A random-field ferromagnet on the triangular lattice, repeating every 20 sites

The infinite triangular lattice consists of the integer points (x, y), with metric R² = x² + xy + y². Spins σ = ±1 have H = −Σ J σσ′ − Σ η σ, with bonds on the pairs at R² = 1. The couplings have periods (5,0) and (0,4). Counting x from 0 along each row, the rows y = 0 to 3 of a cell are abcde, fghij, klmno, pqrst. Two letters name a bond, which may cross into the next cell. Unless listed, J = 1 and η = 0.

Sample 1: η = −1 on o; η = 1 on c; η = 2 on l, s; η = −3 on h; η = −4 on f; η = 4 on q; η = −5 on e, j; η = 5 on p, t; η = −6 on i.
Sample 2: η = 1 on i; η = −2 on r; η = −3 on l; η = 3 on f; η = 4 on e, t; η = −6 on a; η = 6 on h.
Sample 3: η = −1 on b, e; η = 1 on s; η = 2 on m; η = 3 on g; η = −4 on f; η = −6 on d, q; η = 6 on a.
Sample 4: η = 1 on a; η = 2 on h; η = −3 on p, q; η = −4 on c, d, g; η = 5 on i, n, s; η = −6 on k; η = 6 on m, o.

Bound each sample's ground-state energy per cell, E₀, over all configurations of the infinite lattice.

Per cell, E = −S + 2W, where S is the sum of the strengths |J| and |η|, and W is that sum over the broken (positive) terms. A path of bonds between opposite fields, written [a…b], must break a bond or an end's field. If such paths are weighted so that those through each term add to at most its strength, their total weight is at most W. Those tried here repeat no letter and have at most 6 terms.

Sample 1 has S = 103. Its shortest candidates have 3 terms ([ch], [ep], [et], [hl], [os], [ot]), and the best weights give W ≥ 5. Breaking ch, ep, et, hl, o in every cell (a single letter is a field) would pay for these, but gives [cgh] no break. Allowing up to 4, 5 terms (62, 358 candidates) gives 16, 19.
The certificate puts weight 1 on [et], [ep], [hl], [chi], [eap], [edt], [fkt], [fbq], [fot], [hmq], [ids], [jos], [lko], [fgkp], [hglp], [inst], [imlq], [jaqp], [jnrq]. So E₀ ≥ −103 + 2·19 = −65.
Setting σ = −1 on the whole cell breaks c, l, p, q, s, t, so W = 19 and E₀ = −65. The shortest paths proved 26% of W. A ground state can break terms with spare strength only at zero density, and here these are ab, af, bc, bg, br, cd, cg, cr, cs, dh, ei, ej, fj, ij, mn, mr, no, pt, rs, e, i, j.

Sample 2 has S = 89. Its shortest candidates have 3 terms ([ae], [af], [hl]), and the best weights give W ≥ 3. Breaking ae, af, hl in every cell would pay for these, but gives [ape] no break. Allowing up to 4, 5 terms (26, 142 candidates) gives 10, 11.
The certificate puts weight 1 on [af], [ae], [hl], [apt], [aji], [abf], [fkl], [hmr], [hgl], [rst], [aqpe]. So E₀ ≥ −89 + 2·11 = −67.
Setting σ = +1 on the whole cell breaks a, l, r, so W = 11 and E₀ = −67. The shortest paths proved 27% of W.

Sample 3 has S = 90. Its shortest candidates have 3 terms ([ab], [ae], [af], [aq], [bg], [ds], [fg], [mq]), and the best weights give W ≥ 7. Breaking ae, af, aq, ds, fg, mq, b in every cell would pay for these, but gives [ape] no break. Allowing up to 4 terms (40 candidates) gives 12.
The certificate puts weight 1 on [af], [aq], [ab], [ae], [ds], [fg], [mq], [apq], [ajf], [dhm], [fkg], [glq]. So E₀ ≥ −90 + 2·12 = −66.
Setting σ = −1 on the whole cell breaks a, g, m, s, so W = 12 and E₀ = −66. The shortest paths proved 58% of W.

Sample 4 has S = 114. Its shortest candidates have 3 terms ([ap], [aq], [ch], [cs], [dh], [di], [ds], [gh], [ko], [mq]), and the best weights give W ≥ 8. Breaking cs, di, ds, ko, mq, a, h in every cell would pay for these, but gives [chm] no break. Allowing up to 4, 5 terms (74, 391 candidates) gives 17, 21.
The certificate puts weight 1 on [ap], [ch], [cs], [di], [ds], [ko], [mq], [crn], [dhm], [glh], [ghi], [gfo], [iep], [kts], [klm], [mrq], [otp], [cbrs], [deji], [kfjn], [ojaq]. So E₀ ≥ −114 + 2·21 = −72.
Setting σ = +1 only on i, j, m, n, o, r, s breaks aj, br, cr, cs, di, ds, ei, ej, fj, fo, hi, hm, ko, lm, mq, ot, qr, st, a, h, so W = 21 and E₀ = −72. The shortest paths proved 38% of W.

All this took 0.2 s, with the cell's paths already listed.